Do 4dσ and 4fσ cross in NLi⁹⁺?

An electron in ℝ³ has H = −½Δ − 7/r_A − 3/r_B in atomic units, with A and B fixed R apart. In ξ = (r_A+r_B)/R and η = (r_B−r_A)/R, the level 4dσ has axial angular momentum m = 0, one node in ξ and 2 nodes in η, and 4fσ has m = 0, no node in ξ and 3 nodes in η (the names are those of the united atom). Are their energies E(R) ever equal?

Bounds are rounded outwards (lower ones down, upper ones up). The column "apart by at least" and the percentage come from the printed bounds.

4dσ starts from charge 10's 4d as −25/8 − (5/8)R². 2sσ, 3pσ and 4dσ never cross, so at large R they end at −49/8 (n = 2 on A), −49/18 (n = 3 on A) and −49/32 (n = 4 on A), 4dσ with parabolic numbers n₁ = 1, n₂ = 2. There it is about −49/32 − 3/R − 18/(7R²).
4fσ starts from charge 10's 4f as −25/8 − (5/24)R². 1sσ, 2pσ, 3dσ and 4fσ never cross, so at large R they end at −49/2 (n = 1 on A), −49/8 (n = 2 on A), −9/2 (n = 1 on B) and −49/18 (n = 3 on A), 4fσ with parabolic numbers n₁ = 0, n₂ = 2. There it is about −49/18 − 3/R − 27/(7R²).
These series put 4dσ lower at small R and 4fσ lower at large R.

With E = −2p²/R², 2r_Ar_B(H−E) is the sum of X = −∂(ξ²−1)∂ + p²(ξ²−1) − 10Rξ on ξ > 1 and Y = −∂(1−η²)∂ + p²(1−η²) − 4Rη on |η| < 1. 4dσ pairs X's second eigenvalue α with Y's third β, and 4fσ the lowest with the fourth. As α + β grows with p and vanishes at the level, a level is above a trial energy exactly when its α + β > 0 there. On Laguerre and Legendre series, X and Y are diagonal plus a sum of squares. Dropping the squares beyond a cut gives exact floors under α and β, and zeroing the coefficients beyond it gives ceilings.
At R = 1 and p = 1.35, 4dσ has α ≤ −7.43 and β ≤ 7.23, so α + β ≤ −0.2; 4fσ has α ≥ −12.4 and β ≥ 13.0, so α + β ≥ 0.6. So 4dσ < −2(1.35/1)² < 4fσ.
At R = 1.5 and p = 2.05, 4dσ has α ≥ −8.55 and β ≥ 8.76, so α + β ≥ 0.21; 4fσ has α ≤ −14.8 and β ≤ 14.5, so α + β ≤ −0.3. So 4fσ < −2(2.05/1.5)² < 4dσ.
Hence they cross between 1 and 1.5. At 1.5, cuts at N Laguerre and L Legendre terms give:
N | L | 4fσ | 4dσ | apart by at least | time
3 | 5 | [−4.52, −3.81] | [−3.76, −3.66] | 0.05 | 10 ms
3 | 7 | [−3.910, −3.899] | [−3.686, −3.670] | 0.213 | 10 ms
4 | 9 | [−3.901, −3.900] | [−3.677, −3.676] | 0.223 | 10 ms

Bisecting [1, 1.5], with cuts that enclose each level to 1/30 of their difference before rounding:
R | 4dσ | 4fσ | lower | N, L (each the larger of the two levels')
1.2 | [−3.75, −3.74] | [−3.57, −3.56] | 4dσ | 4, 7
1.4 | [−3.708, −3.707] | [−3.784, −3.781] | 4fσ | 4, 8
1.3 | [−3.731, −3.730] | [−3.669, −3.667] | 4dσ | 4, 8
1.35 | [−3.7198, −3.7196] | [−3.7242, −3.7240] | 4fσ | 4, 8
1.32 | [−3.727, −3.726] | [−3.691, −3.690] | 4dσ | 4, 8
1.34 | [−3.7223, −3.7219] | [−3.7128, −3.7126] | 4dσ | 4, 8
1.345 | [−3.7210, −3.7208] | [−3.7184, −3.7183] | 4dσ | 4, 9
1.348 | [−3.7203, −3.7201] | [−3.7218, −3.7217] | 4fσ | 4, 9
A crossing lies in [1.345, 1.348], a range of 0.22%. The product RE falls as R grows, by the virial theorem, so the energy there is between 1.348×(−3.7202)/1.345 ≥ −3.729 and 1.345×(−3.7208)/1.348 ≤ −3.712, using long cuts for 4dσ's floor at 1.348 and its ceiling at 1.345.

There, uncertified, 4dσ has kinetic energy 3.41, ⟨ξ⟩ = 1.85 and ⟨η⟩ = −0.27 in its eigenfunctions of X and Y, and 4fσ has 5.26, 1.72 and −0.11, so the slopes differ by 1.85/1.35 ≈ 1.4. Both have m = 0, yet the non-crossing rule fails, because α is a further conserved quantity: about −8.23 for 4dσ and −14.0 for 4fσ.

Since RE falls, on a stretch [x, y] the difference 4dσ − 4fσ is at least (y × 4dσ's floor at y − x × 4fσ's ceiling at x)/y:
on [2.11, 3], (2.11×4.4 − 3×3)/3 ≥ 0.0946;
on [1.79, 2.11], (1.79×4.2 − 2.11×3.5)/2.11 ≥ 0.0630;
on [1.63, 1.79], (1.63×4.05 − 1.79×3.56)/1.79 ≥ 0.127;
on [1.536, 1.63], (1.536×3.94 − 1.63×3.63)/1.63 ≥ 0.0827;
on [1.5, 1.536], (1.5×3.9 − 1.536×3.67)/1.536 ≥ 0.138.
That excludes a crossing from 1.5 to 3.